Vibrational levels v = 0 to 6 of ¹⁹⁷Au¹²⁷I

The ¹Σ⁺ state of ¹⁹⁷Au¹²⁷I, not rotating, is modelled in cm⁻¹ on the whole line by

H = −0.4915 d²/dx² + V, V = 21090y² + 1400y⁴ − 400y⁵, y = 1 − e⁻ˣ < 1.

Here x = 1.5(r − 2.511) for a bond length r in Å, and the reduced mass 77.179 u gives the kinetic coefficient K = 0.4915. V was fitted to CCSD(T)/def2-TZVPP energies from 2.34 to 2.81 Å (rms error 0.5 cm⁻¹ about its unrounded minimum) and made to keep a single well outside that range; the rounded numbers define H.

Enclose the eigenvalues E₀ < … < E₆. Could a single Morse curve have these 7 levels? All claims are about this model, not about experiment.

Bounds, including derived ones and any figure marked "at least", are rounded outwards (lower ones down, upper ones up). Unless stated otherwise, widths and differences come from the printed numbers.

A lower bound on E₆ from a trial function needs one on E₇ first. The Morse curve M = 21200y² − 3 lies under V, since V − M ≈ 3 − 110y² + 1400y⁴ − 400y⁵ is never negative for y ≤ 1 (Sturm's theorem). Its levels, 204.1548(v + ½) − 0.4915(v + ½)² − 3, are lower bounds by the min–max principle: E₀ ≥ 98.9, E₁ ≥ 302.1, E₂ ≥ 504.3, E₃ ≥ 705.5, E₄ ≥ 905.7, E₅ ≥ 1104.9, E₆ ≥ 1303.2 and E₇ ≥ 1500.5.

As trial functions take φ_v = exp(−(207.036 − v)x − 207.54e⁻ˣ) L_v^(414.072 − 2v)(415.08e⁻ˣ), with L a Laguerre polynomial. They are the eigenfunctions of a Morse curve close to 21170(y − 1.93×10⁻⁵)², and their mean energies ε and variances σ² are rational. Kato's inequalities, ε − σ²/(β − ε) ≤ E_v ≤ ε + σ²/(ε − α) for E_(v−1) ≤ α < ε < β ≤ E_(v+1), pass each level's best bound so far to its neighbour. Going down, the first step is 1304.816495 − 0.47989/(1500.5 − 1304.816495) for E₆. Going up from E₀ ≤ 101.71394, the first step is 304.452717 + 0.08452/202.738777 for E₁.

v | ε | σ² | lower | upper
0 | 101.713932 | 0.04445 | 101.71371 | 101.71394
1 | 304.452717 | 0.08452 | 304.45229 | 304.45314
2 | 506.304313 | 0.1422 | 506.30360 | 506.30502
3 | 707.267595 | 0.1767 | 707.26671 | 707.26848
4 | 907.341453 | 0.1982 | 907.34045 | 907.34245
5 | 1106.524784 | 0.26484 | 1106.52344 | 1106.52612
6 | 1304.816495 | 0.47989 | 1304.81404 | 1304.81892

Lehmann's method uses all functions at once: if (H − λ)(H − 1500.5) is negative on a j-dimensional space, at least j levels lie between λ and 1500.5, and as at most 7 lie below that, E_(7−j) > λ. Take exp(−(201.036 + k)x − 207.54e⁻ˣ) for k = 0, …, N − 1, which span φ₀ to φ₆ at N = 7. With Ritz values from above, the widths for some of the levels, in parts per million of the fundamental (202.7 cm⁻¹), are as follows. The first row is the table above, and the others are taken before rounding. Only the first row's time includes optimizing the exponents.

functions | E₀ | E₁ | E₃ | E₄ | E₅ | E₆ | time
one each | 1.1 | 4.2 | 8.7 | 9.9 | 13 | 24 | 700 ms
N = 7 | <0.001 | <0.001 | 0.32 | 0.94 | 2.6 | 11 | 10 ms
N = 11 | <0.001 | <0.001 | <0.001 | <0.001 | <0.001 | 0.10 | 10 ms
N = 15 | <0.001 | <0.001 | <0.001 | <0.001 | <0.001 | <0.001 | 20 ms

For v = 4, ε is provably below E_v (by 2.7×10⁻⁵), so the mean alone would have been a false upper bound. The best of these enclosures for ¹⁹⁷Au¹²⁷I, rounded outwards, are:

v | E_v | E_v − 2E_(v−1) + E_(v−2)
0 | [101.71382, 101.71383] | –
1 | [304.45252, 304.45253] | –
2 | [506.30419, 506.30420] | [−0.88705, −0.88701]
3 | [707.26759, 707.26760] | [−0.88829, −0.88825]
4 | [907.34148, 907.34149] | [−0.88953, −0.88949]
5 | [1106.52464, 1106.52465] | [−0.89075, −0.89071]
6 | [1304.81587, 1304.81588] | [−0.89195, −0.89191]

A Morse spectrum has equal second differences, so these levels are not one. Extrapolating it from the lowest three gives 15E₂ − 24E₁ + 10E₀ for v = 6. That lies in [1304.84033, 1304.84082], and is too high by at least 0.024 cm⁻¹.

Gaps and ratios use the printed bounds unless stated. Intermediate decimals and uncertified values are each rounded from full precision.